Raising a lower bound with T1 and T2 operators, a few at a time: 6 electrons in 5 orbitals of the cation [CH+]=NO with its N–O bond stretched to 2.05 Å

The cation CH₂NO⁺ (SMILES [CH+]=NO), with its N–O bond stretched from 1.24 to 2.05 Å. Bond lengths in Å: C–N 1.14. We keep 6 electrons in 5 localized RHF/cc-pVDZ orbitals, and freeze the other 16. Filled in the mean field: 1 = σ(N–O), 2 = p(O), 3 = π(C–N). Empty: 4 = σ*(N–O), 5 = π*(C–N).

Let a_p and b_p remove an up and a down electron from orbital p, and E_pq = a_p†a_q + b_p†b_q. Then H = Σ h_pq E_pq + ½ Σ (pq|rs) (E_pq E_rs − δ_qr E_ps) is defined by these rounded integrals, with h_pq = h_qp and (pq|rs) = (qp|rs) = (rs|pq). Any others are set to zero. That can drop small repulsion integrals, apart from their mean field, which we add to h. With that and the rounding, this H is only a model of the active space. Energies are in millihartree.
h11 = −3200, h22 = −2881, h33 = −2601, h44 = −2935, h55 = −2099, h14 = −47, h23 = −17, h25 = −10, h35 = 408
(11|11) = 667, (11|22) = 359, (11|33) = 458, (11|44) = 459, (11|55) = 434, (22|22) = 827, (22|33) = 209, (22|44) = 674, (22|55) = 198, (33|33) = 553, (33|44) = 279, (33|55) = 531, (44|44) = 701, (44|55) = 265, (55|55) = 554
(12|12) = 6, (13|13) = 38, (14|14) = 131, (15|15) = 42, (24|24) = 36, (34|34) = 7, (35|35) = 152, (45|45) = 9
(11|14) = 126, (11|23) = 4, (11|25) = −2, (11|35) = −154, (22|14) = −151, (22|23) = −2, (22|25) = 20, (22|35) = −42, (33|14) = 111, (33|25) = −6, (33|35) = −54, (44|14) = −106, (44|25) = 13, (44|35) = −72, (55|14) = 107, (55|23) = −2, (55|25) = −7, (55|35) = −6
(12|13) = 3, (12|15) = −3, (12|24) = −14, (12|45) = −2, (13|15) = −38, (13|34) = 15, (13|45) = −17, (14|25) = −7, (14|35) = −50, (15|34) = −15, (15|45) = 19, (23|35) = −3, (34|45) = −7

E₀ is the lowest energy of this finite-basis H for 6 electrons with total spin 0. ⟨H⟩ is linear in the moments γ_pq = ⟨E_pq⟩ and Γ(pq|rs) = ⟨E_pq E_rs⟩ − δ_qr γ_ps, the spin-free one- and two-electron reduced density matrices (RDMs). As H is real, we can take the state to be real, with γ_pq = γ_qp and Γ(pq|rs) = Γ(rs|pq) = Γ(qp|sr). Minimizing ⟨H⟩ over all values of the moments that meet a chosen set of necessary conditions is a semidefinite program, and gives a lower bound (the variational 2-RDM method, or bootstrap).

Our operators are the excitations E_pq, the triplet excitations M_pq = √6 b_p†a_q, the singlet pairs S_pq = b_q a_p + b_p a_q, the triplet pairs T_pq = √6 a_q a_p, the hole pairs S† and T†, and c_p = √2 a_p and c†. The square roots only clear fractions. Averaging a state over all directions of its spin leaves γ and Γ unchanged, so we always do so, for trial states too. Then γ and Γ determine the averages of our operators' products, through ⟨a_p†a_q⟩ = γ_pq/2, ⟨a_p†b_r†b_s a_q⟩ = [2Γ(pq|rs) + Γ(ps|rq)]/6 and ⟨a_p†a_r†a_s a_q⟩ = [Γ(pq|rs) − Γ(ps|rq)]/6, and the same with a and b exchanged.

The N-representability conditions that we impose are:
- Sum rules, two for the number of electrons and one for the total spin: Σ γ_pp = 6, Σ_r Γ(pq|rr) = 5γ_pq and Σ_r Γ(pr|rq) = −γ_pq.
- The square O†O has ⟨O†O⟩ ≥ 0 for every real combination O of the operators in a chosen basis, so that their moment matrix ⟨A†B⟩ is positive semidefinite. It has a block for each type of operator, and the constant 1 counts as type E. Complete blocks give the P (S, T), Q (S†, T†) and G (E, M) conditions.

For a cubic operator O, the three-body terms cancel in the anticommutator {O†, O} = O†O + OO†, which we take as its square. So ⟨{O†, O}⟩ ≥ 0 is one more condition on the same moments (Erdahl). Cubic operators in the basis get blocks of their own, with entries ⟨{A†, B}⟩. The blocks Ec and Ma hold the products E_pq c_r (spin 1/2) and M_pq a_r (spin 3/2), and if complete they give the T2 condition. Sc and Ta hold S_pq c_r (spin 1/2) and T_pq a_r (spin 3/2), and give T1. Not all are independent, as S_pq c_r + S_qr c_p + S_rp c_q = 0. As in the T2′ condition, block Ec can also take linear operators L′ and L″, through ⟨(O + L′)†(O + L′) + (O + L″)(O + L″)†⟩ ≥ 0. We still write this as ⟨{O†, O}⟩, counting L′ and L″ among O's terms and marking them, as in c1′ and c1″.

This H is small enough to diagonalize, so we do that first. To make a trial state, we take the main kets of the exact lowest state, and optimize and round their amplitudes. This trial state, which we don't normalize, gives an upper bound. In its kets, pq creates the singlet pair a_p†b_q† + a_q†b_p†, and pp creates a_p†b_p†.
ψ = 500|11 22 33⟩ − 83|11 22 55⟩ − 81|11 33 44⟩ − 70|22 33 44⟩ − 33|14 22 33⟩ − 19|13 22 45⟩ + 14|11 44 55⟩ + 12|22 44 55⟩ − 11|22 33 55⟩ + 8|14 22 35⟩ + 8|22 35 44⟩ − 6|11 35 44⟩ + 4|14 25 33⟩ + 3|14 22 55⟩
Its energy is U ≈ −11358.944, and its correlation energy, counted from its first ket, is 58. The orbitals hold 1.94, 1.95, 1.94, 0.10 and 0.06 electrons, each rounded separately. By the gap we mean U minus the lower bound, and by a gain or loss a rise or fall of the lower bound. We also use E₀ to judge our progress and decide when to stop.

We start with every linear and quadratic operator in the basis. The bound is then −11370.31.

At each step we look for single operators or small groups that would rule out the current minimizer, and shortlist them, mainly by cheap estimates that use ψ. We try each candidate by solving again, and keep the one that raises the bound most per operator. Those that we show or work through are picked afterwards: the winner, and a sample that favours large gains and violations. Choices are made before rounding, and ties or very near ties are broken arbitrarily. Gains, losses and computed bounds follow from the rounded gaps, so a very small gain or loss shows as zero. Moments, matrix entries, weights and other diagnostics are each rounded from unrounded values, so they can disagree in the last digits, or show as zero when small. Numbers are computed in floating point unless they are called proved. Proved bounds are rounded outwards, and the windows between them come from the printed numbers, as do percentages. By the minimizer we mean the optimal moments, taken near their analytic centre if they aren't unique.

The dual solution is a certificate: it writes ⟨H⟩ as the bound plus nonnegative terms, such as weighted squares. A term's slack is its value in ψ, so the slacks add up to the gap and show where the bound, or ψ, falls short. In a tight certificate, an operator's square can therefore have a large weight only if the operator nearly annihilates ψ. A certificate's split into squares isn't unique, so squares that we quote in different places can come from different splits. If a square averages to −v at the minimizer, forcing it up to zero should raise the bound by about kv²/2, where k is its stiffness. A new operator often gains more than that, since it allows other squares too. One extra solve gives the stiffness of every square: 1/k = gᵀ(∇²Φ)⁻¹g, where g is the gradient of that average with respect to the independent moments, and Φ = −μ Σ log det is the interior-point solver's barrier, summed over the blocks and scalar inequalities, at the central path's point with μ = gap/200.

Step 1. The gap is 11.37. We try 23 candidates, and show 10.
Terms with most slack, taking at most one from each block: the square of E14 − 0.97 E22 − 0.83 E44 + 0.9 + … with weight 128 has 6.2.
(a) The minimizer has Γ(11|44) = 0.241 (0.12 in ψ), γ11 = 1.910 (1.945 in ψ), Γ(12|21) = −1.807 (−1.89 in ψ; coefficient 6 in ⟨H⟩, counting every term with this moment), γ44 = 0.20, Γ(11|22) = 3.663, Γ(14|14) = −0.312, Γ(14|41) = −0.078, Γ(22|44) = 0.195 and Γ(24|42) = −0.091. For O = M12a4 + 0.2 M41a2,
⟨{O†, O}⟩ = [3γ11 − 2Γ(11|22) − 2Γ(11|44) − Γ(12|21) − Γ(14|41) + Γ(22|44) − Γ(24|42)] + 0.04[3γ44 + Γ(11|22) − 2Γ(11|44) − Γ(12|21) − Γ(14|41) − 2Γ(22|44) − Γ(24|42)] + 1.2Γ(14|14) = 0.093 + 0.215 − 0.374 = −0.066, against 0.031 in ψ.
Adding M12a4 and M41a2 would give the enlarged matrix the lowest eigenvalue −0.070, whose eigenvector's square has stiffness 940, which suggests a gain of 2.3. They gain 2.02, though neither helps alone.
(b) The minimizer has Γ(44|55) = 0.10 (0.02 in ψ) and Γ(55|55) = 0.068 (0.054 in ψ). For A = M54a5,
⟨{A†, A}⟩ = 3γ55 − Γ(44|55) − 2Γ(45|54) − 3Γ(55|55) = −0.0066
So O = A has ⟨{O†, O}⟩ = −0.0066, against 0.0057 in ψ.
Adding M54a5 would give eigenvalue −0.0066 and stiffness 540, so we expect 0.01. It gains 0.02.
(c) The minimizer has Γ(11|33) = 3.68 (3.78 in ψ). For A = S13c5 and B = S55c4,
⟨{A†, A}⟩ = 4 − 2γ11 − 2γ33 − 2γ55 + 2Γ(11|33) + Γ(11|55) + 2Γ(13|31) + Γ(33|55) = −0.004
⟨{A†, B}⟩ = −2Γ(14|35) − 2Γ(15|34) = −0.42, ⟨{B†, B}⟩ = 8 − 4γ44 − 8γ55 + 4Γ(44|55) + 4Γ(55|55) = 7.20
So O = A + 0.06B has ⟨{O†, O}⟩ = −0.028, against 0.018 in ψ.
Adding S13c5 and S55c4 would give eigenvalue −0.028 and stiffness 1600, so we expect 0.63. They gain 0.81, and separately they gain 0.02 and 0.00.
Gains from other candidates: M11a2 and M12a4 → 0.66; M11a4 and M22a4 → 0.46; M11a4 and M54a5 → 1.69; M11a5, M12a4 and M41a2 → 2.23; M43a5 → 0.20; S15c3 → 3.35; S35c1 → 0.01.
We keep S15c3, which takes three electrons from σ(N–O), π(C–N) and π*(C–N).

Step 2. The gap is 8.02. We try 49 candidates, and show 7.
Gains from some candidates: M12a4 and M41a2 → 0.44; M23a5 → 0.04; M23a5 and M53a5 → 0.12; S33c1 and S45c3 → 0.25; S34c5 → 0.14; S35c4 → 0.08; S55c4 → 0.12.
A larger group can help where its members can't. So when progress is slow, we may also add many of a block's operators at once, and repeatedly drop those that the certificate needs least. Of the groups along the way that are small enough for one step (never over 14) and keep over 15% of the gain that the pruning starts with, we take the one that gains most per operator. Blocks that are hardly violated or lack fewer than four operators are left out. A dash means that the operators added gain too little to be worth pruning, or that pruning left no such group. In block Ec the pruning starts from only 64 of the missing operators.
block | lowest eigenvalue if complete | missing operators | gain from all | group left by pruning | its gain | per operator
Ec | −0.10 | 135 | 7.38 | E11c1, E11c3, E13c1, E14c4, E22c1, E33c1, E41c5, E43c4, E44c1, E44c3, E45c1, E55c1 | 0.77 | 0.064
Ma | −0.093 | 50 | 4.33 | M12a4, M41a2, M42a4, M52a3 | 1.50 | 0.38
Sc | −0.064 | 49 | 2.65 | S11c2, S11c5, S14c5, S33c5, S44c2, S45c3, S55c1, S55c3 | 0.91 | 0.11
We keep M12a4, M41a2, M42a4 and M52a3.

Step 3. The gap is 6.52. We try 51 candidates, and show 4.
Terms with most slack: the square of E14 + 0.8 E55 + 0.8 E33 − 0.61 E22 + … with weight 138 has 2.0; the square of S55 + 0.81 S35 + 0.16 S33 + 0.08 S14 + … with weight 57 has 0.8; the square of S11† + 0.83 S14† − 0.3 S35† + 0.2 S33† + … with weight 69 has 0.6.
Gains from some candidates: S13c5 → 0.22; S33c5 → 0.16; S35c1 → 0.22; S55c4 → 0.09.
We again add many operators at once and prune them. In block Ec the pruning starts from only 64 of the missing operators.
block | lowest eigenvalue if complete | missing operators | gain from all | group left by pruning | its gain | per operator
Ec | −0.060 | 135 | 5.89 | E13c1, E15c1, E25c2, E33c5, E35c3, E41c5, E45c4, E51c1, E53c5, E55c3, c3′, c5′, c5″ | 1.20 | 0.092
Ma | −0.076 | 46 | 2.83 | M11a4, M11a5, M23a5, M32a4, M51a2, M51a3, M54a5 | 0.69 | 0.10
Sc | −0.085 | 49 | 2.81 | S11c5, S33c2, S33c5, S44c5, S55c3 | 0.96 | 0.19
We keep S13c5, which takes three electrons from σ(N–O), π(C–N) and π*(C–N).

Step 4. The gap is 6.30. We try 47 candidates, and show 9.
Slack in each block or other part of the certificate, leaving out any that rounds to zero: E 3.0, M 0.4, S 0.9, S† 1.0, T† 0.7, Ma 0.2, Sc 0.1.
(a) The minimizer has Γ(33|33) = 1.87 (1.93 in ψ) and γ55 = 0.083 (0.063 in ψ). For A = S33c5, B = S11c5 and C = S44c5,
⟨{A†, A}⟩ = 8 − 8γ33 − 4γ55 + 4Γ(33|33) + 4Γ(33|55) = −0.025
⟨{A†, B}⟩ = 4Γ(13|13) = 0.082, ⟨{B†, B}⟩ = 8 − 8γ11 − 4γ55 + 4Γ(11|11) + 4Γ(11|55) = 0.32
⟨{A†, C}⟩ = 4Γ(34|34) = −0.01, ⟨{B†, C}⟩ = 4Γ(14|14) = −1.11, ⟨{C†, C}⟩ = 8 − 8γ44 − 4γ55 + 4Γ(44|44) + 4Γ(44|55) = 7.14
So O = A − 0.4B − 0.1C has ⟨{O†, O}⟩ = −0.055, against 0.029 in ψ.
Adding S11c5, S33c5 and S44c5 would give eigenvalue −0.057 and stiffness 370, so we expect 0.60. They gain 0.55, and separately they gain 0.00, 0.17 and 0.00.
(b) The minimizer has Γ(33|33) = 1.87 (1.93 in ψ) and γ55 = 0.083 (0.063 in ψ). For A = S33c5, B = S11c5, C = S44c5 and D = S33c2,
⟨{A†, A}⟩ = 8 − 8γ33 − 4γ55 + 4Γ(33|33) + 4Γ(33|55) = −0.025
⟨{A†, B}⟩ = 4Γ(13|13) = 0.082, ⟨{B†, B}⟩ = 8 − 8γ11 − 4γ55 + 4Γ(11|11) + 4Γ(11|55) = 0.32
⟨{A†, C}⟩ = 4Γ(34|34) = −0.01, ⟨{B†, C}⟩ = 4Γ(14|14) = −1.11, ⟨{C†, C}⟩ = 8 − 8γ44 − 4γ55 + 4Γ(44|44) + 4Γ(44|55) = 7.14
⟨{A†, D}⟩ = −4γ25 + 4Γ(25|33) = −0.25, ⟨{B†, D}⟩ = 0, ⟨{C†, D}⟩ = 0, ⟨{D†, D}⟩ = 8 − 4γ22 − 8γ33 + 4Γ(22|33) + 4Γ(33|33) = 7.26
So O = A − 0.4B − 0.1C + 0.03D has ⟨{O†, O}⟩ = −0.063, against 0.036 in ψ.
Adding S11c5, S33c2, S33c5 and S44c5 would give eigenvalue −0.064 and stiffness 410, so we expect 0.84. They gain 0.76.
Gains from other candidates: M11a4 and M31a5 → 0.18; M23a5 → 0.04; M44a5 → 0.06; S11c5 and S33c5 → 0.33; S25c1 → 0.07; S33c4 → 0.14; S33c5 → 0.17.
We keep S11c5, S33c2, S33c5 and S44c5.

Step 5. The gap is 5.54. We try 51 candidates, and show 8.
(a) The minimizer has Γ(11|44) = 0.19 (0.12 in ψ) and Γ(12|21) = −1.85 (−1.89 in ψ; coefficient 6 in ⟨H⟩). For A = M12a4, B = M11a2 and C = M41a2,
⟨{A†, A}⟩ = 3γ11 − 2Γ(11|22) − 2Γ(11|44) − Γ(12|21) − Γ(14|41) + Γ(22|44) − Γ(24|42) = 0.147
⟨{A†, B}⟩ = 3Γ(11|14) + Γ(12|24) − Γ(14|22) = −0.0855, ⟨{B†, B}⟩ = 3γ11 − 3Γ(11|11) − Γ(11|22) − 2Γ(12|21) = 0.048
⟨{A†, C}⟩ = 3Γ(14|14) = −0.850, ⟨{B†, C}⟩ = 3γ14 − 3Γ(11|14) − Γ(12|24) − 2Γ(14|22) = 0.387, ⟨{C†, C}⟩ = 3γ44 + Γ(11|22) − 2Γ(11|44) − Γ(12|21) − Γ(14|41) − 2Γ(22|44) − Γ(24|42) = 5.50
So O = A + 0.9B + 0.1C has ⟨{O†, O}⟩ = −0.013, against 0.023 in ψ.
Adding M11a2 would give eigenvalue −0.013 and stiffness 1200, so we expect 0.10. It gains 0.22.
(b) The minimizer has γ55 = 0.085 (0.063 in ψ) and Γ(33|33) = 1.896 (1.929 in ψ). For A = S33c5, B = S55c3, C = S11c5 and D = S44c5,
⟨{A†, A}⟩ = 8 − 8γ33 − 4γ55 + 4Γ(33|33) + 4Γ(33|55) = 0.020
⟨{A†, B}⟩ = 4γ35 − 4Γ(33|35) − 4Γ(35|55) = 0.0187, ⟨{B†, B}⟩ = 8 − 4γ33 − 8γ55 + 4Γ(33|55) + 4Γ(55|55) = 0.013
⟨{A†, C}⟩ = 4Γ(13|13) = 0.042, ⟨{B†, C}⟩ = −4Γ(13|15) = −0.006, ⟨{C†, C}⟩ = 8 − 8γ11 − 4γ55 + 4Γ(11|11) + 4Γ(11|55) = 0.34
⟨{A†, D}⟩ = 4Γ(34|34) = 0.00, ⟨{B†, D}⟩ = −4Γ(34|54) = −0.03, ⟨{C†, D}⟩ = 4Γ(14|14) = −1.13, ⟨{D†, D}⟩ = 8 − 8γ44 − 4γ55 + 4Γ(44|44) + 4Γ(44|55) = 7.20
So O = A − 0.9B − 0.3C − 0.05D has ⟨{O†, O}⟩ = −0.020, against 0.010 in ψ.
Adding S55c3 would give eigenvalue −0.013 and stiffness 1800, so we expect 0.15. It gains 0.25.
Gains from other candidates: M21a4, M23a5 and M44a5 → 0.27; M22a3 → 0.07; M23a5 → 0.04; M23a5 and M44a5 → 0.23; S12c3 → 0.09; S25c3, S35c2 and S44c2 → 0.21.
We keep S55c3, which takes three electrons from π(C–N) and π*(C–N). Since S55c3 takes an electron from the nearly empty π*(C–N), and its adjoint puts an electron into the nearly full π(C–N), both nearly annihilate ψ, and its square averages to only 0.0035 there. The new certificate has S55c3 in the square of S33c5 − 0.58 S55c3 − 0.24 S11c5 − 0.04 S44c5 + …, with weight 26, and its cross terms with S55c3 supply −29 of the coefficient −76 of Γ(13|15) in ⟨H⟩.

Step 6. The gap is 5.29. We try 52 candidates, and show 11.
(a) The minimizer has γ22 = 1.91 (1.95 in ψ) and Γ(23|32) = −1.82 (−1.89 in ψ; coefficient 0 in ⟨H⟩). For A = M23a5,
⟨{A†, A}⟩ = 3γ22 − 2Γ(22|33) − 2Γ(22|55) − Γ(23|32) − Γ(25|52) + Γ(33|55) − Γ(35|53) = −0.0057
So O = A has ⟨{O†, O}⟩ = −0.0057, against 0.0079 in ψ.
Adding M23a5 would give eigenvalue −0.0059 and stiffness 250, so we expect less than 0.01. It gains 0.02.
(b) The minimizer has Γ(11|44) = 0.17 (0.12 in ψ) and Γ(12|21) = −1.85 (−1.89 in ψ; coefficient 6 in ⟨H⟩). For A = M12a4, B = M11a2 and C = M41a2,
⟨{A†, A}⟩ = 3γ11 − 2Γ(11|22) − 2Γ(11|44) − Γ(12|21) − Γ(14|41) + Γ(22|44) − Γ(24|42) = 0.145
⟨{A†, B}⟩ = 3Γ(11|14) + Γ(12|24) − Γ(14|22) = −0.093, ⟨{B†, B}⟩ = 3γ11 − 3Γ(11|11) − Γ(11|22) − 2Γ(12|21) = 0.053
⟨{A†, C}⟩ = 3Γ(14|14) = −0.84, ⟨{B†, C}⟩ = 3γ14 − 3Γ(11|14) − Γ(12|24) − 2Γ(14|22) = 0.39, ⟨{C†, C}⟩ = 3γ44 + Γ(11|22) − 2Γ(11|44) − Γ(12|21) − Γ(14|41) − 2Γ(22|44) − Γ(24|42) = 5.51
So O = A + 0.9B + 0.1C has ⟨{O†, O}⟩ = −0.022, against 0.023 in ψ.
Adding M11a2 would give eigenvalue −0.018 and stiffness 1300, so we expect 0.21. It gains 0.43.
(c) The minimizer has Γ(44|55) = 0.07 (0.02 in ψ) and Γ(44|44) = 0.111 (0.088 in ψ). For A = M42a4, B = M52a5 and C = M12a4,
⟨{A†, A}⟩ = 3γ44 − Γ(22|44) − 2Γ(24|42) − 3Γ(44|44) = 0.099
⟨{A†, B}⟩ = −Γ(44|55) − 2Γ(45|54) = −0.064, ⟨{B†, B}⟩ = 3γ55 − Γ(22|55) − 2Γ(25|52) − 3Γ(55|55) = 0.053
⟨{A†, C}⟩ = 3γ14 − Γ(12|24) − 2Γ(14|22) − 3Γ(14|44) = −0.078, ⟨{B†, C}⟩ = −Γ(14|55) − 2Γ(15|54) = −0.010, ⟨{C†, C}⟩ = 3γ11 − 2Γ(11|22) − 2Γ(11|44) − Γ(12|21) − Γ(14|41) + Γ(22|44) − Γ(24|42) = 0.14
So O = A + B + 0.5C has ⟨{O†, O}⟩ = −0.029, against 0.0087 in ψ.
Adding M52a5 would give eigenvalue −0.018 and stiffness 1200, so we expect 0.19. It gains 0.25.
Gains from other candidates: M14a5 → 0.05; M22a3 → 0.08; M32a3 → 0.01; S11c3 → 0.16; S14c5 → 0.34; S23c1 → 0.06; S34c5 → 0.03; S55c2 → 0.02.
We keep M11a2, which takes two electrons from σ(N–O) and p(O) and puts one into σ(N–O).

Step 7. The gap is 4.86. We try 52 candidates, and show 8.
(a) The minimizer has γ55 = 0.086 (0.063 in ψ) and Γ(33|33) = 1.899 (1.929 in ψ). For A = S33c5, B = S55c3, C = S14c5 and D = S11c5,
⟨{A†, A}⟩ = 8 − 8γ33 − 4γ55 + 4Γ(33|33) + 4Γ(33|55) = 0.021
⟨{A†, B}⟩ = 4γ35 − 4Γ(33|35) − 4Γ(35|55) = 0.0079, ⟨{B†, B}⟩ = 8 − 4γ33 − 8γ55 + 4Γ(33|55) + 4Γ(55|55) = 0.007
⟨{A†, C}⟩ = 4Γ(13|43) = 0.009, ⟨{B†, C}⟩ = −2Γ(13|45) − 2Γ(15|43) = −0.016, ⟨{C†, C}⟩ = 4 − 2γ11 − 2γ44 − 2γ55 + 2Γ(11|44) + Γ(11|55) + 2Γ(14|41) + Γ(44|55) = 0.075
⟨{A†, D}⟩ = 4Γ(13|13) = 0.050, ⟨{B†, D}⟩ = −4Γ(13|15) = 0.008, ⟨{C†, D}⟩ = −4γ14 + 4Γ(11|14) + 2Γ(14|55) = −0.102, ⟨{D†, D}⟩ = 8 − 8γ11 − 4γ55 + 4Γ(11|11) + 4Γ(11|55) = 0.34
So O = A − B − 0.7C − 0.3D has ⟨{O†, O}⟩ = −0.023, against 0.011 in ψ.
Adding S14c5 would give eigenvalue −0.010 and stiffness 3000, so we expect 0.15. It gains 0.26.
(b) The minimizer has γ22 = 1.91 (1.95 in ψ) and Γ(23|32) = −1.81 (−1.89 in ψ; coefficient 0 in ⟨H⟩). For A = M23a5,
⟨{A†, A}⟩ = 3γ22 − 2Γ(22|33) − 2Γ(22|55) − Γ(23|32) − Γ(25|52) + Γ(33|55) − Γ(35|53) = −0.027
So O = A has ⟨{O†, O}⟩ = −0.027, against 0.0079 in ψ.
Adding M23a5 would give eigenvalue −0.027 and stiffness 290, so we expect 0.11. It gains 0.12.
Gains from other candidates: M22a3 → 0.07; M32a3 → 0.07; S11c3 → 0.24; S15c4 → 0.06; S22c3 and S44c3 → 0.09; S34c5 → 0.04.
We keep S14c5, which takes three electrons from σ(N–O), σ*(N–O) and π*(C–N). Since S14c5 takes an electron from the nearly empty π*(C–N), and its adjoint puts an electron into the nearly full σ(N–O), both nearly annihilate ψ, and its square averages to only 0.054 there. The new certificate has S14c5 in the square of S33c5 − 0.75 S55c3 − 0.27 S11c5 − 0.22 S14c5 − 0.03 S44c5 + …, with weight 38, and its cross terms with S14c5 supply −20 of the coefficient −94 of γ14 in ⟨H⟩.

Step 8. The gap is 4.60. We try 69 candidates, and show 5.
Slack by part: E 2.08, M 0.27, S 0.25, S† 0.49, T† 0.87, Ma 0.21, Sc 0.43.
Terms with most slack: the square of E14 + 0.6 E33 + 0.56 E55 − 0.52 E35 + … with weight 143 has 1.3; the square of T14† − 0.09 T35† + … with weight 45 has 0.44.
Gains from some candidates: M11a3 → 0.04; M23a5 → 0.10; S11c3 → 0.13; S11c3 and S55c2 → 0.24; S55c2 → 0.09.
We again add many operators at once and prune them. In block Ec the pruning starts from only 64 of the missing operators.
block | lowest eigenvalue if complete | missing operators | gain from all | group left by pruning | its gain | per operator
Ec | −0.066 | 135 | 4.00 | E11c1, E14c1, E14c4, E22c1, E22c4, E33c1, E44c1, E55c1 | 0.48 | 0.060
Ma | −0.074 | 45 | 2.14 | M11a5, M13a4, M14a5, M23a5, M44a5, M53a5 | 0.88 | 0.15
Sc | −0.058 | 42 | 1.30 | S11c3, S23c1, S33c1, S33c4, S35c4, S55c1 | 0.51 | 0.085
We keep M11a5, M13a4, M14a5, M23a5, M44a5 and M53a5.

Step 9. The gap is 3.72. We try 52 candidates, and show 8.
add | lowest eigenvector of the enlarged matrix | eigenvalue −v | eigenvector's square in ψ | k | kv²/2 | gain
M11a3 | 0.8 M12a4 + 0.5 M11a3 + 0.2 M23a5 + 0.2 M42a4 + … | −0.014 | 0.0077 | 780 | 0.08 | 0.10
M22a3 | 0.6 M12a4 − 0.4 M22a3 + 0.4 M44a5 + 0.3 M53a5 + … | −0.013 | 0.0067 | 1200 | 0.10 | 0.22
M22a5 | 0.6 M11a5 + 0.4 M11a2 − 0.3 M23a5 + 0.3 M22a5 + … | −0.0058 | 0.010 | 580 | 0.01 | 0.05
M24a5, M43a5 | M43a5 + 0.06 M24a5 | −0.027 | 0.025 | 250 | 0.09 | 0.16
M33a5, M52a5 | 0.6 M52a5 − 0.4 M11a5 + 0.4 M44a5 + 0.3 M42a4 + … | −0.015 | 0.0083 | 900 | 0.10 | 0.15
M41a5 | 0.8 M23a5 − 0.3 M11a5 + 0.3 M41a5 + 0.3 M53a5 + … | −0.0089 | 0.016 | 240 | 0.01 | 0.04
S25c1 | S15c3 + 0.3 S13c5 + 0.1 S25c1 | −0.0016 | 0.0022 | 18000 | 0.02 | 0.06
S25c4 | S15c3 + 0.2 S13c5 + 0.1 S25c4 | −0.0012 | 0.0014 | 39000 | 0.03 | 0.06
We keep M22a3, which takes two electrons from p(O) and π(C–N) and puts one into p(O). The new certificate has M22a3 in the square of M12a4 − 0.32 M11a5 − 0.23 M22a3 + 0.19 M13a4 + …, with weight 33, and its cross terms with M22a3 supply −5.7 of the coefficient −28 of Γ(12|24) in ⟨H⟩.

Step 10. The gap is 3.50. We try 51 candidates.
As a check, we then solve for each operator not yet in block Sc, with these gains: S11c2 → 0.00; S11c3 → 0.08; S11c4 → 0.01; S12c3 → 0.05; S12c4 → 0.00; S12c5 → 0.04; S13c2 → 0.01; S13c4 → 0.01; S14c2 → 0.00; S14c3 → 0.00; S15c2 → 0.09; S15c4 → 0.00; S22c1 → 0.00; S22c3 → 0.00; S22c4 → 0.00; S22c5 → 0.00; S23c1 → 0.02; S23c4 → 0.01; S23c5 → 0.10; S24c1 → 0.00; S24c3 → 0.01; S24c5 → 0.00; S25c1 → 0.12; S25c3 → 0.16; S25c4 → 0.00; S33c1 → 0.01; S33c4 → 0.01; S34c1 → 0.02; S34c2 → 0.00; S34c5 → 0.02; S35c1 → 0.00; S35c2 → 0.01; S35c4 → 0.00; S44c1 → 0.02; S44c2 → 0.00; S44c3 → 0.06; S45c1 → 0.00; S45c2 → 0.00; S45c3 → 0.02; S55c1 → 0.00; S55c2 → 0.01; S55c4 → 0.00.
The best of these is also the best of our candidates. We keep S25c3, which takes three electrons from p(O), π(C–N) and π*(C–N).

Step 11. The gap is 3.34. We try 66 candidates, and show 9.
Slack by part: E 1.48, M 0.01, S 0.24, S† 0.46, T† 0.36, Ma 0.41, Sc 0.38.
Terms with most slack: the square of E14 + 0.71 E33 + 0.68 E55 − 0.6 E35 + … with weight 128 has 1.0; the square of T14† − 0.08 T35† + … with weight 36 has 0.36.
add | eigenvector | −v | in ψ | k | kv²/2 | gain
M21a4, M31a4 | 0.7 M31a4 + 0.4 M11a5 − 0.4 M21a4 − 0.3 M44a5 + … | −0.024 | 0.022 | 120 | 0.03 | 0.04
M22a5 | 0.7 M11a5 + 0.4 M22a5 + 0.4 M12a4 − 0.3 M23a5 + … | −0.0062 | 0.0057 | 1400 | 0.03 | 0.07
M31a4 | 0.9 M31a4 + 0.3 M11a5 − 0.2 M44a5 − 0.1 M12a4 + … | −0.015 | 0.020 | 150 | 0.02 | 0.02
M33a5 | 0.5 M11a5 − 0.5 M33a5 − 0.4 M44a5 − 0.3 M13a4 + … | −0.0081 | 0.0056 | 1100 | 0.04 | 0.07
M41a5 | 0.5 M53a5 − 0.5 M11a5 − 0.4 M22a3 + 0.2 M41a5 + … | −0.0043 | 0.0045 | 1000 | 0.01 | 0.03
M43a5 | M43a5 | −0.0053 | 0.0030 | 720 | 0.01 | 0.01
S11c2, S23c5, S44c2 | 0.7 S44c2 + 0.5 S23c5 + 0.4 S25c3 + 0.2 S55c3 + … | −0.024 | 0.011 | 210 | 0.06 | 0.08
S11c3 | 0.9 S55c3 − 0.3 S33c5 + 0.06 S14c5 + 0.04 S11c3 + … | −0.0043 | 0.0026 | 1200 | 0.01 | 0.06
S45c1 | 0.7 S14c5 + 0.5 S55c3 + 0.4 S45c1 + 0.1 S33c5 + … | −0.0014 | 0.0030 | 800 | <0.01 | 0.00
We keep M22a5, which takes two electrons from p(O) and π*(C–N) and puts one into p(O). The new certificate has M22a5 in the square of M12a4 + 0.71 M11a5 + 0.24 M42a4 + 0.22 M22a5 + …, with weight 27, and its cross terms with M22a5 supply −11 of the coefficient −14 of Γ(14|52) in ⟨H⟩.

Step 12. The gap is 3.27. We try 69 candidates, and show 10.
add | eigenvector | −v | in ψ | k | kv²/2 | gain
M31a4 | 0.9 M31a4 − 0.3 M11a2 − 0.2 M44a5 + 0.1 M13a4 + … | −0.017 | 0.020 | 100 | 0.01 | 0.03
S11c3 | S55c3 − 0.2 S33c5 − 0.1 S14c5 + 0.05 S11c3 + … | −0.0069 | 0.0037 | 550 | 0.01 | 0.07
M32a3 | 0.5 M11a2 − 0.5 M32a3 − 0.5 M11a5 − 0.2 M22a5 + … | −0.0060 | 0.0035 | 1900 | 0.03 | 0.07
M41a3 | 0.7 M12a4 − 0.5 M23a5 + 0.3 M11a5 + 0.019 M41a3 + … | −0.0010 | 0.0052 | 11000 | 0.01 | 0.04
M52a5 | 0.7 M52a5 − 0.4 M11a5 + 0.3 M42a4 − 0.2 M22a5 + … | −0.0092 | 0.0080 | 1300 | 0.06 | 0.07
S11c2, S35c2, S44c2 | 0.7 S44c2 − 0.6 S35c2 + 0.3 S55c3 + 0.2 S33c5 + … | −0.031 | 0.013 | 140 | 0.07 | 0.08
S11c3, S35c2 | 0.9 S55c3 − 0.5 S35c2 + 0.07 S33c5 − 0.05 S11c5 + … | −0.013 | 0.0080 | 440 | 0.04 | 0.09
S15c4, S35c2, S44c2 | 0.6 S35c2 − 0.5 S55c3 + 0.4 S15c4 − 0.4 S14c5 + … | −0.017 | 0.014 | 250 | 0.04 | 0.05
S23c5, S44c2 | 0.6 S23c5 + 0.6 S55c3 + 0.4 S25c3 + 0.3 S14c5 + … | −0.010 | 0.012 | 590 | 0.03 | 0.04
S44c1 | 0.9 S15c3 + 0.3 S13c5 + 0.1 S44c1 | −0.0025 | 0.0034 | 6100 | 0.02 | 0.05
We keep S11c3, which takes three electrons from σ(N–O) and π(C–N). To see why S55c3 and S11c3 go together, note that S55c3|22 33 55⟩ = S11c3|11 22 33⟩. These kets have amplitudes −11 and 500 in ψ, so they cancel in S55c3 + 0.022 S11c3. Its square averages to 0.00010 in ψ, against 0.0035 for S55c3 alone. The new certificate has S11c3 in the square of S33c5 − 0.69 S55c3 − 0.25 S11c5 − 0.017 S11c3 + …, with weight 38.

Step 13. The gap is 3.20. We try 69 candidates, and show 8.
add | eigenvector | −v | in ψ | k | kv²/2 | gain
M24a5, M43a5, M54a5 | 0.9 M43a5 + 0.5 M54a5 + 0.05 M24a5 | −0.031 | 0.018 | 220 | 0.11 | 0.11
M32a3 | 0.5 M32a3 − 0.5 M11a2 + 0.4 M11a5 + 0.3 M22a5 + … | −0.0053 | 0.0046 | 2400 | 0.03 | 0.08
M51a4 | 0.5 M11a5 − 0.5 M44a5 − 0.4 M53a5 − 0.06 M51a4 + … | −0.00072 | 0.0059 | 2000 | <0.01 | 0.01
M52a5 | 0.7 M52a5 − 0.4 M11a5 + 0.3 M42a4 − 0.3 M22a5 + … | −0.0086 | 0.010 | 1400 | 0.05 | 0.08
S11c2, S23c5, S44c2 | 0.6 S44c2 + 0.5 S23c5 + 0.4 S25c3 + 0.3 S55c3 + … | −0.022 | 0.010 | 260 | 0.06 | 0.09
S13c4 | 0.8 S33c5 − 0.4 S55c3 − 0.3 S11c5 + 0.1 S13c4 + … | −0.0015 | 0.0065 | 7600 | 0.01 | 0.04
S14c3 | 0.7 S33c5 − 0.7 S55c3 − 0.2 S11c5 − 0.07 S14c3 + … | −0.00056 | 0.0036 | 12000 | <0.01 | 0.01
S35c2 | 0.8 S55c3 − 0.6 S35c2 + 0.2 S33c5 − 0.08 S11c5 + … | −0.0089 | 0.010 | 420 | 0.02 | 0.02
We keep M32a3, which takes two electrons from p(O) and π(C–N) and puts one into π(C–N).

Step 14. The gap is 3.12. We try 67 candidates, and show 10.
add | eigenvector | −v | in ψ | k | kv²/2 | gain
E13c3, E43c5, E45c3 | 0.7 E45c3 + 0.7 E43c5 − 0.4 E13c3 | −0.00060 | 0.0039 | 9900 | <0.01 | 0.00
M21a4 | 0.9 M11a5 − 0.3 M13a4 + 0.2 M21a4 + 0.2 M44a5 + … | −0.0014 | 0.0022 | 1100 | <0.01 | 0.01
M24a5, M43a5 | M43a5 + 0.05 M24a5 | −0.011 | 0.017 | 320 | 0.02 | 0.03
M24a5, M43a5, M54a5 | 0.9 M43a5 + 0.5 M54a5 + 0.05 M24a5 | −0.029 | 0.016 | 210 | 0.09 | 0.10
M31a4 | 0.8 M31a4 − 0.3 M44a5 + 0.3 M11a5 − 0.2 M11a2 + … | −0.018 | 0.018 | 180 | 0.03 | 0.06
M43a4 | 0.6 M12a4 + 0.5 M11a2 + 0.4 M11a5 + 0.1 M43a4 + … | −0.00042 | 0.0012 | 17000 | <0.01 | 0.01
S15c4 | 0.7 S15c4 − 0.6 S55c3 − 0.3 S14c5 − 0.06 S33c5 + … | −0.012 | 0.0054 | 240 | 0.02 | 0.05
S22c1, S23c1, S44c1 | 0.7 S44c1 + 0.6 S15c3 + 0.4 S13c5 + 0.1 S22c1 + … | −0.024 | 0.022 | 180 | 0.05 | 0.10
S34c5 | S15c3 + 0.2 S13c5 − 0.1 S34c5 | −0.0012 | 0.0011 | 27000 | 0.02 | 0.05
S45c3 | S15c3 + 0.2 S13c5 + 0.2 S45c3 | −0.0025 | 0.0010 | 12000 | 0.04 | 0.09
We keep S45c3, which takes three electrons from π(C–N), σ*(N–O) and π*(C–N).

Step 15. The gap is 3.03. We try 51 candidates, and show 9.
add | eigenvector | −v | in ψ | k | kv²/2 | gain
M21a4 | 0.8 M11a5 − 0.3 M13a4 + 0.2 M44a5 + 0.2 M21a4 + … | −0.0010 | 0.0018 | 1600 | <0.01 | 0.01
M24a5, M43a5, M54a5 | 0.9 M43a5 + 0.5 M54a5 + 0.05 M24a5 | −0.028 | 0.017 | 230 | 0.09 | 0.10
M31a4 | 0.9 M31a4 − 0.3 M44a5 + 0.3 M11a5 − 0.2 M11a2 + … | −0.019 | 0.021 | 160 | 0.03 | 0.07
M41a5 | 0.5 M53a5 + 0.5 M44a5 − 0.4 M22a3 + 0.2 M41a5 + … | −0.0035 | 0.0014 | 920 | 0.01 | 0.03
S11c4 | S15c3 + 0.3 S13c5 + 0.1 S45c3 − 0.04 S11c4 | −0.00047 | 0.0014 | 82000 | 0.01 | 0.02
S13c4 | 0.8 S33c5 − 0.5 S55c3 − 0.2 S11c5 + 0.07 S13c4 + … | −0.00060 | 0.0039 | 32000 | 0.01 | 0.02
S55c1 | 0.9 S15c3 + 0.3 S45c3 − 0.1 S55c1 + 0.1 S13c5 | −0.0029 | 0.0025 | 8500 | 0.04 | 0.09
S33c1 | 0.9 S15c3 + 0.3 S13c5 + 0.2 S45c3 + 0.018 S33c1 | −0.0018 | 0.0010 | 36000 | 0.06 | 0.09
S35c2 | 0.8 S55c3 − 0.5 S35c2 + 0.3 S14c5 − 0.1 S25c3 + … | −0.0036 | 0.0085 | 620 | <0.01 | 0.01
We keep S55c1, which takes three electrons from σ(N–O) and π*(C–N).

Step 16. The gap is 2.937. We try 66 candidates, and show 11.
(a) The minimizer has γ55 = 0.083 (0.063 in ψ). For A = S55c3, B = S55c2, C = S11c3 and D = S33c2,
⟨{A†, A}⟩ = 8 − 4γ33 − 8γ55 + 4Γ(33|55) + 4Γ(55|55) = 0.0172
⟨{A†, B}⟩ = −4γ23 + 4Γ(23|55) = −0.054, ⟨{B†, B}⟩ = 8 − 4γ22 − 8γ55 + 4Γ(22|55) + 4Γ(55|55) = 0.49
⟨{A†, C}⟩ = 4Γ(15|15) = −0.275, ⟨{B†, C}⟩ = 0, ⟨{C†, C}⟩ = 8 − 8γ11 − 4γ33 + 4Γ(11|11) + 4Γ(11|33) = 7.45
⟨{A†, D}⟩ = −4Γ(25|35) = −0.036, ⟨{B†, D}⟩ = 4Γ(35|35) = −1.27, ⟨{C†, D}⟩ = −4Γ(12|13) = 0.06, ⟨{D†, D}⟩ = 8 − 4γ22 − 8γ33 + 4Γ(22|33) + 4Γ(33|33) = 7.30
So O = A + 0.2B + 0.04C + 0.04D has ⟨{O†, O}⟩ = −0.0062, against 0.010 in ψ.
Adding S55c2 would give eigenvalue −0.011 and stiffness 430, so we expect 0.026. It gains 0.061.
(b) The minimizer has Γ(33|44) = 0.25 (0.19 in ψ) and γ33 = 1.919 (1.938 in ψ). For A = M31a4, B = M11a5 and C = M41a2,
⟨{A†, A}⟩ = 3γ33 − 2Γ(11|33) + Γ(11|44) − Γ(13|31) − Γ(14|41) − 2Γ(33|44) − Γ(34|43) = 0.010
⟨{A†, B}⟩ = −2Γ(13|45) − Γ(15|43) = −0.015, ⟨{B†, B}⟩ = 3γ11 − 3Γ(11|11) − Γ(11|55) − 2Γ(15|51) = 0.07
⟨{A†, C}⟩ = −3Γ(24|34) = −0.30, ⟨{B†, C}⟩ = −2Γ(14|25) − Γ(15|24) = −0.13, ⟨{C†, C}⟩ = 3γ44 + Γ(11|22) − 2Γ(11|44) − Γ(12|21) − Γ(14|41) − 2Γ(22|44) − Γ(24|42) = 5.53
So O = A + 0.3B + 0.06C has ⟨{O†, O}⟩ = −0.013, against 0.028 in ψ.
Adding M31a4 would give eigenvalue −0.021 and stiffness 160, so we expect 0.035. It gains 0.067.
Gains from other candidates: E13c3, E43c5 and E45c3 → 0.005; M31a5, M33a4 and M43a5 → 0.044; M33a4, M43a5 and M54a5 → 0.039; S23c5 → 0.003; S23c5 and S44c2 → 0.020; S34c5 → 0.055; S35c2 and S44c2 → 0.020; S35c4 → 0.055; S44c1 → 0.055.
We keep M31a4, which takes two electrons from σ(N–O) and σ*(N–O) and puts one into π(C–N). The new certificate has M31a4 in the square of M11a5 + 0.93 M31a4 − 0.86 M44a5 − 0.74 M53a5 + …, with weight 2.0, and its cross terms with M31a4 supply −11 of the coefficient −34 of Γ(13|45) in ⟨H⟩.

In tables, O combines the new operators, and perhaps some already in the basis, so that its square has a negative average at the minimizer.

Steps 17 to 21, showing only what we keep:
step | gap | add | O | ⟨{O†, O}⟩ | in ψ | gain
17 | 2.870 | S44c1 | S15c3 + 0.4 S13c5 + 0.1 S44c1 + 0.1 S45c3 | −0.0020 | 0.0039 | 0.053
18 | 2.817 | S13c4 | (no short one found with round coefficients and a sizeable violation) | – | – | 0.051
19 | 2.766 | S34c5 | S15c3 + 0.8 S45c3 + 0.5 S34c5 − 0.27 S55c1 | −0.0020 | 0.0040 | 0.049
20 | 2.717 | M41a3 | (no short one found with round coefficients and a sizeable violation) | – | – | 0.044
21 | 2.673 | M41a5, M43a4 | M43a4 − 0.6 M41a5 − 0.6 M44a5 − 0.06 M41a3 | −0.0073 | 0.011 | 0.115

Step 22. The gap is 2.558. We try 58 candidates, and show 4.
Gains from some candidates: M32a5 → 0.018; S11c2, S35c2 and S44c2 → 0.048; S11c2 and S44c2 → 0.028; S55c2 → 0.036.
We again add many operators at once and prune them. In block Ec the pruning starts from only 64 of the missing operators.
block | lowest eigenvalue if complete | missing operators | gain from all | group left by pruning | its gain | per operator
Ec | −0.031 | 135 | 1.999 | E12c2, E14c1, E22c1, E22c4, E31c5, E33c1, E34c5, E41c1, E42c2, E44c1, E44c4, E53c1, E53c4, E55c1 | 0.575 | 0.041
Ma | −0.024 | 32 | 0.551 | M11a4, M12a3, M12a5, M13a5, M21a3, M21a5, M23a4, M24a5, M32a4, M43a5, M51a3, M51a5 | 0.276 | 0.023
Sc | −0.023 | 35 | 0.357 | S11c2, S25c1, S44c2, S55c2 | 0.098 | 0.025
We keep E12c2, E14c1, E22c1, E22c4, E31c5, E33c1, E34c5, E41c1, E42c2, E44c1, E44c4, E53c1, E53c4 and E55c1.

At step 11 we also tried adding many operators at once and pruning them, but got no better small group. With 47 operators added, the bound is −11360.927 and the gap is 1.983. We stop here to keep the program small.

To judge what completing one block would gain, we can add up kv²/2 over the negative eigenvectors that it would have at the last minimizer:
block | lowest eigenvalue | Σ kv²/2 | gain
Ec | −0.025 | 0.83 | 1.424
Ma | −0.030 | 0.16 | 0.378
Sc | −0.036 | 0.17 | 0.465
Ta | 0 | 0 | 0.000
Completing every cubic block would leave a gap of 0.488.

To see which of the first 18 choices still matter, we take each out of the final basis in turn:
operators | gain when added | loss if removed now
S15c3 | 3.35 | 0.523
M12a4, M41a2, M42a4, M52a3 | 1.50 | 1.53
S13c5 | 0.22 | 0.030
S11c5, S33c2, S33c5, S44c5 | 0.76 | 1.54
S55c3 | 0.25 | 0.236
M11a2 | 0.43 | 0.437
S14c5 | 0.26 | 0.026
M11a5, M13a4, M14a5, M23a5, M44a5, M53a5 | 0.88 | 0.769
M22a3 | 0.22 | 0.047
S25c3 | 0.16 | 0.151
M22a5 | 0.07 | 0.144
S11c3 | 0.07 | 0.063
M32a3 | 0.08 | 0.192
S45c3 | 0.09 | 0.155
S55c1 | 0.09 | 0.122
M31a4 | 0.067 | 0.142
S44c1 | 0.053 | 0.024
S13c4 | 0.051 | 0.030

A cheaper search takes the candidate with the highest score per operator at each step, without trying the others. Let −v be the lowest eigenvalue that the candidate's block would have at the minimizer, and s the average in ψ of that eigenvector's square. To offset the factors √6, we divide the violations in blocks Ma and Ta by 1.5 before comparing them. From the same start, each score picks up to 13 operators, and stops sooner if it finds no candidate that fits. These are its picks, and the gap after each:
By the violation v: S15c3 → 8.02; M23a5 → 7.98; S11c2 and S44c2 → 7.90; S22c3 → 7.82; S14c2 → 7.61; S45c3 → 7.32; S15c4 → 7.21; S35c2 → 7.19; S11c5, S33c5 and S44c5 → 6.81; M44a5 → 6.74.
By the relative violation v/(v + s): S15c3 → 8.02; S45c3 → 7.84; M23a5 → 7.81; S13c5 → 7.75; M53a5 → 7.68; M43a5 → 7.63; M51a5 → 7.49; M41a4 → 7.43; M54a5 → 7.43; M34a5 → 7.41; M13a5 → 7.38; S33c1 → 7.28; S33c4 → 7.03.
By their product v²/(v + s): S15c3 → 8.02; M23a5 → 7.98; S11c2 and S44c2 → 7.90; S14c2 → 7.73; S22c3 → 7.61; S45c3 and S55c1 → 7.13; S35c2 → 7.09; S33c5 → 6.96; S25c3 → 6.85; S11c5 and S44c5 → 6.44.
By the estimate kv²/2, capped at gap × v/(v + s): S15c3 → 8.02; M12a4 and M41a2 → 7.58; M52a3 → 7.01; M42a4 → 6.52; S11c5, S33c5 and S44c5 → 6.03; S13c5 → 5.75; S33c2 → 5.54; S55c3 → 5.29; S14c5 → 4.95; M11a2 → 4.60.
The search above, which also added many operators at once and pruned them, left 4.60 after 13 operators.

The sum-of-squares certificate for the conditions that we chose, rounded to rational numbers and verified in exact arithmetic, proves E₀ ≥ −11360.927. These are some of its main squares:
weight | operator | slack
220 | E35 + 0.27 E22 − 0.25 E14 − 0.58 + … | 0.39
87 | S55 + 0.17 S33 + 0.17 S35 + 0.06 S14 + … | 0.15
73 | M12a4 + 0.4 M11a2 − 0.26 M32a3 − 0.14 M53a5 + … | 0.08
48 | M11a5 + 0.34 M23a5 + 0.31 M22a5 − 0.28 M13a4 + … | 0.15
46 | S33c5 − 0.49 S55c3 − 0.2 S11c5 + 0.17 S25c3 + … | 0.20
37 | E14c1 + 0.7 E33c1 + 0.7 E55c1 − 0.63 E22c1 + … | 0.43
Note that E33c1|11 22 33⟩ = E22c1|11 22 33⟩. So this ket of ψ is annihilated by E33c1 − E22c1. Its square averages to 0.42 in ψ, against 7.7 for E33c1 alone.

With the trial state, we have proved −11360.927 ≤ E₀ ≤ −11358.944, a window of 1.983, or 3.4% of ψ's correlation energy. Our earlier diagonalization gave E₀ ≈ −11359.173, so the lower bound is off by 1.754 and the upper by 0.229.